Bounds on the spin states of an octahedral d⁶ complex

The cluster has seven orbitals and 10 electrons, with model parameters in eV:
- ion A: orbitals xz, yz, xy, z² and x²−y² at ε = −16.4, with z² and x²−y² raised by 1.5; U = 4, J = 0.6
- ligand L: orbitals z² and x²−y² at ε = 0; no interaction
Each atom has Σ εᵢnᵢ + U Σ nᵢ↑nᵢ↓, plus Kanamori's (U − 5J/2)nᵢnⱼ − 2J Sᵢ·Sⱼ + J(c†ᵢ↑c†ᵢ↓cⱼ↓cⱼ↑ + h.c.) for each pair of its orbitals. The hopping −t Σσ (c†ᵢσ cⱼσ + h.c.) has t = 1.36 for A(z²)–L(z²) and A(x²−y²)–L(x²−y²). Ligand orbitals are named after the d orbitals whose symmetry they share.

E(S) is this finite model's lowest energy with total spin S, measured from −58.2 eV, the rounded minimum without hopping. Which spin is lowest, and how much of the Hilbert space does a proof need?

Bounds are rounded outwards (lower ones down, upper ones up, after a tiny safety margin that can shift even round values). Unless stated otherwise, differences and percentages come from the printed numbers.

Write n(s) for an atom with n electrons and spin s. The atomic multiplets used below are
- A: 6(2) at −58.2; 6(1) at −56.890; 6(0) at −56.844; 7(3/2) at −57.2 and −55.7; 7(1/2) at −56.543, −55.4 and −54.621; 8(1) at −54, −52.5 and −51; 8(0) at −52.8 and −52.124
- L: 0 for any filling

Sort the states of spin S into classes by the multiplet on each atom. If a state's parts have lengths xₖ, then ⟨H⟩ ≥ Σ fₖxₖ² − 2Σ τₖₗxₖxₗ, where fₖ is class k's atomic energy and τₖₗ, for l < k, is the norm of the hopping between two classes. So this comparison matrix's lowest eigenvalue bounds E(S) from below. H also conserves the parity of the electron count in each of {A(z²), L(z²)}, {A(x²−y²), L(x²−y²)}, A(xz), A(yz) and A(xy), so each parity sector can have its own matrix, and E(S) is at least the least of their bounds. Numerically a lowest state lies in (even, even, even, even, even) for S = 0, (odd, even, odd, even, even) for S = 1 and (odd, odd, even, odd, odd) for S = 2. There the matrix has 17 classes for S = 0, 12 classes for S = 1 and three classes for S = 2, of which the table lists the main ones.

class | A L | f | τ to earlier rows, S = 0 | τ to earlier rows, S = 1 | τ to earlier rows, S = 2 | x² at the bound, S = 0 | true weight
1 | 6(2) 4(0) | 0 | no such state | no such state | – | – | –
2 | 7(3/2) 3(1/2) | 1 | no such state | – | no such state | – | –
3 | 6(1) 4(0) | 1.31 | no such state | 1.53 to 2 | no such state | – | –
4 | 6(0) 4(0) | 1.356 | – | no such state | no such state | 0.298 | 0.305
5 | 7(1/2) 3(1/2) | 1.657 | 2.66 to 4 | no such state | no such state | 0.526 | 0.527
6 | 7(3/2) 3(1/2) | 2.5 | no such state | no such state | 1.92 to 1 | – | –
7 | 7(1/2) 3(1/2) | 2.8 | no such state | 1.43 to 3 | no such state | – | –
8 | 7(1/2) 3(1/2) | 3.579 | no such state | 0.984 to 3 | no such state | – | –
9 | 8(1) 2(1) | 4.2 | 2.29 to 5 | no such state | no such state | 0.092 | 0.092
10 | 8(0) 2(0) | 5.4 | 1.87 to 5 | no such state | no such state | 0.044 | 0.043
11 | 8(1) 2(0) | 5.7 | no such state | 1.92 to 2, 1.36 to 7, 1.11 to 8 | no such state | – | –
12 | 8(1) 2(1) | 5.7 | no such state | 0.785 to 2, 1.47 to 7, 0.907 to 8 | no such state | – | –
13 | 8(0) 2(0) | 6.076 | 1.39 to 5 | no such state | no such state | 0.020 | 0.019
14 | 8(1) 2(1) | 7.2 | no such state | no such state | 1.92 to 6 | – | –
the rest | … | … | … | … | … | 0.020 | 0.014

With their entries unrounded, the whole matrices' lowest eigenvalues are at least −2.176, −1.591 and −1.153. Next, keep all states below a cut in f. Alone they give an upper bound. Keeping their coupling to the rest, whose own block is replaced by floors from its comparison matrix, gives a lower bound. For S = 0 the cuts keep 0, 29, 120, 182 and 195 of 196 states. The last row is a verified diagonalization, and the others took 0.4 s in all.

method | E(0) | E(1) | E(2)
classes by charge alone | ≥ −2.316 | ≥ −1.976 | ≥ −1.744
classes by multiplet | ≥ −2.176 | ≥ −1.591 | ≥ −1.153
classes by multiplet and parity | ≥ −2.176 | ≥ −1.591 | ≥ −1.153
cut at 1 eV | ≥ −2.176 | ≥ −1.591 | [−1.153, 0.001]
cut at 3 eV | [−2.176, −1.154] | [−1.591, −0.679] | [−1.153, −1.043]
cut at 6 eV | [−2.176, −1.875] | [−1.347, −1.281] | [−1.153, −1.043]
cut at 10 eV | [−2.150, −2.024] | [−1.347, −1.316] | [−1.153, −1.152]
cut at 16 eV | [−2.144, −2.139] | [−1.347, −1.346] | [−1.153, −1.152]
all states | [−2.1431, −2.1430] | [−1.3465, −1.3464] | [−1.1526, −1.1525]

For S = 0 the multiplet bound in the sector shown misses the last row's upper end by 0.033 eV, or 1.5% of |E(0)|, which measures the gain from hopping. Making the true state's couplings between classes all negative accounts for 26% of the unrounded slack; that part is interference around loops of classes. The ground state is a singlet, and the triplet is 796.5 to 796.7 meV higher. Given its upper bound, the rows down to classes by charge alone already exclude the other spins shown.

With every hopping scaled, the bound by multiplet and parity and a numerical eigenvector give these brackets.

factor | E(0) | E(1) | E(2) | width/|E(0)|
0.25 | [0.7526, 0.7541] | [0.6646, 0.6708] | [−0.09037, −0.09036] | –
0.5 | [−0.1260, −0.1189] | [0.050, 0.096] | [−0.34030, −0.34029] | 6.0%
1.5 | [−4.454, −4.379] | [−3.536, −3.004] | [−2.18892, −2.18891] | 1.7%
2 | [−6.866, −6.742] | [−5.627, −4.779] | [−3.33759, −3.33758] | 1.8%